Rydberg blockade on a 22-site patch of the honeycomb lattice, at detuning Δ = 1

22 atoms sit on a triangular grid of spacing 1 (dots are empty):
   1   2   .   .   .   .   .
 3   .   .   .   .   .   .
   4   5   .   6   7   .   .
 8   .   9  10   .  11   .
   .  12   .  13  14   .  15
 .   .  16  17   .  18  19
   .   .   .   .   .   .  20
 .   .   .   .   .  21  22
A radius of 2.3 blockades 73 pairs. No such pair may be doubly excited. In units of half the Rabi frequency, H = −Σ σˣᵢ − Δk on the allowed configurations, where k counts excited atoms and Δ = 1. Bound the lowest energy E₀.

Bounds, including those on Hψ/ψ, ⟨k⟩ and the cliques' levels, are rounded outwards (lower ones down, upper ones up). Widths come from the printed bounds.

Keeping the blockade only inside the cliques {1…5}, {6,7,11,14}, {8}, {9,10,12,13,16,17}, {15}, {18…22} enlarges the space, which can only lower the energy. Each clique is then a superatom whose drive grows as √size, with lowest level −(1 + √(1 + 4×6))/2 = −3, −(1 + √(1 + 4×5))/2 > −2.792, −(1 + √(1 + 4×4))/2 > −2.562 and −(1 + √(1 + 4×1))/2 > −1.619, so E₀ ≥ −3 − 2×2.792 − 2.562 − 2×1.619 = −14.384.

Off-diagonal elements are ≤ 0, so E₀ ≥ min Hψ/ψ for any ψ > 0 (Barta). The N(k) configurations with k excitations leave at most F(k) atoms free to be excited. Take ψ = 0.67ᵏ. Then Hψ/ψ (last column) is lowest for an excited set that leaves the most free:
k | N | such a set | its free atoms | F | −k/0.67 − k − 0.67F ≥
0 | 1 | {} | {1…22} | 22 | −14.74
1 | 22 | {1} | {6…22} | 17 | −13.89
2 | 158 | {1,8} | {6,7,10,11,13…22} | 14 | −14.37
3 | 442 | {1,8,16} | {6,7,11,14,15,18…22} | 10 | −14.18
4 | 457 | {1,6,8,16} | {15,18…22} | 6 | −14
5 | 148 | {1,6,8,15,16} | {21,22} | 2 | −13.81
6 | 16 | {1,6,8,15,16,21} | {} | 0 | −14.96
So this ψ gives E₀ ≥ −14.96. From above, ψ = 0.65ᵏ weights the rows by N×0.4225ᵏ ≈ 1, 9.30, 28.2, 33.3, 14.6, 1.99, 0.0910. The unrounded weights give ⟨k⟩ ≥ 2.6499, so E₀ ≤ −(1 + 2/0.65)⟨k⟩ ≤ −10.80.

Now let ψ be any function of k. Barta gives E₀ ≥ −14.1 if every ratio r(k) = ψ(k+1)/ψ(k) has F(k)r(k) ≤ 14.1 − k − k/r(k−1). Rounding each down:
  r(0) = 14.1/22 → 0.64
  r(1) = (14.1 − 1 − 1/0.64)/17 → 0.678
  r(2) = (14.1 − 2 − 2/0.678)/14 → 0.653
  r(3) = (14.1 − 3 − 3/0.653)/10 → 0.65
  r(4) = (14.1 − 4 − 4/0.65)/6 → 0.657
  r(5) = (14.1 − 5 − 5/0.657)/2 → 0.744
and finally 14.1 − 6 − 6/0.744 ≈ 0.035 ≥ 0. This is a tridiagonal eigenproblem with squared off-diagonals (k+1)F(k) = 22, 34, 42, 40, 30, 12. Rayleigh's upper bound replaces F(k) by its mean (k+1)N(k+1)/N(k), giving 22, 2²×158/22 ≈ 28.7, 3²×442/158 ≈ 25.2, 4²×457/442 ≈ 16.5, 5²×148/457 ≈ 8.10, 6²×16/148 ≈ 3.89.

Or each excited atom brings its own factor:
atoms | neighbours | factor | true occupation ≈
1, 2, 21, 22 | 1: {2,3,4,5} | 0.78 | 0.28
3, 20 | 3: {1,2,4,5,8} | 0.54 | 0.03
7, 16 | 7: {6,10,11,13,14} | 0.79 | 0.30
8, 15 | 8: {3,4,5,9,12} | 1.1 | 0.53
4, 19 | 4: {1,2,3,5,8,9,12} | 0.31 | 0.02
6, 17 | 6: {5,7,9,10,11,13,14} | 0.79 | 0.24
11, 12 | 11: {6,7,10,13,14,15,18,19} | 0.38 | 0.03
5, 18 | 5: {1,2,3,4,6,8,9,10,12} | 0.31 | 0.01
9, 14 | 9: {4,5,6,8,10,12,13,16,17} | 0.38 | 0.02
10, 13 | 10: {5,6,7,9,11,12,13,14,16,17} | 0.28 | 0.02
Of the 1244 configurations, none is worse than the first of these three:
  {4,10,18} excited, none free: −3 − 2/0.31 − 1/0.28 ≥ −13.024
  {4,10,19} excited, none free: −3 − 2/0.31 − 1/0.28 ≥ −13.024
  {1,8,10,18} excited, none free: −4 − 1/0.78 − 1/1.1 − 1/0.28 − 1/0.31 ≥ −12.989
So E₀ ≥ −13.024, against −14.96 with one factor.

Barta's and Rayleigh's bounds, each optimized separately, with parameters counted after symmetry and widths relative to the 5.7422 that driving provably gains below −6:
  ψ(k), from the two tridiagonal eigenvalues (6 parameters): [−14.0939, −10.9012], 56%
  a factor per excited atom (10 parameters): [−12.9144, −11.7022], 21%
  × a function of k (15 parameters): [−12.6472, −11.7142], 16%
  × a factor per free atom (23 parameters, 0.2 s): [−11.8761, −11.7406], 2.4%
  × pair factors at distance 2 in the blockade graph (52 parameters, 0.7 s): [−11.8016, −11.7416], 1.0%
  eigenvector (all 1244 configurations): [−11.7423, −11.7422]

Eigenvectors also give E₀ ≥ −10.9169 at Δ = 0.75 and −12.6599 at 1.25. By concavity in Δ, the ground state's ⟨k⟩ lies between 4(11.7422 − 10.9169) = 3.3012 and 4(12.6599 − 11.7422) = 3.6708.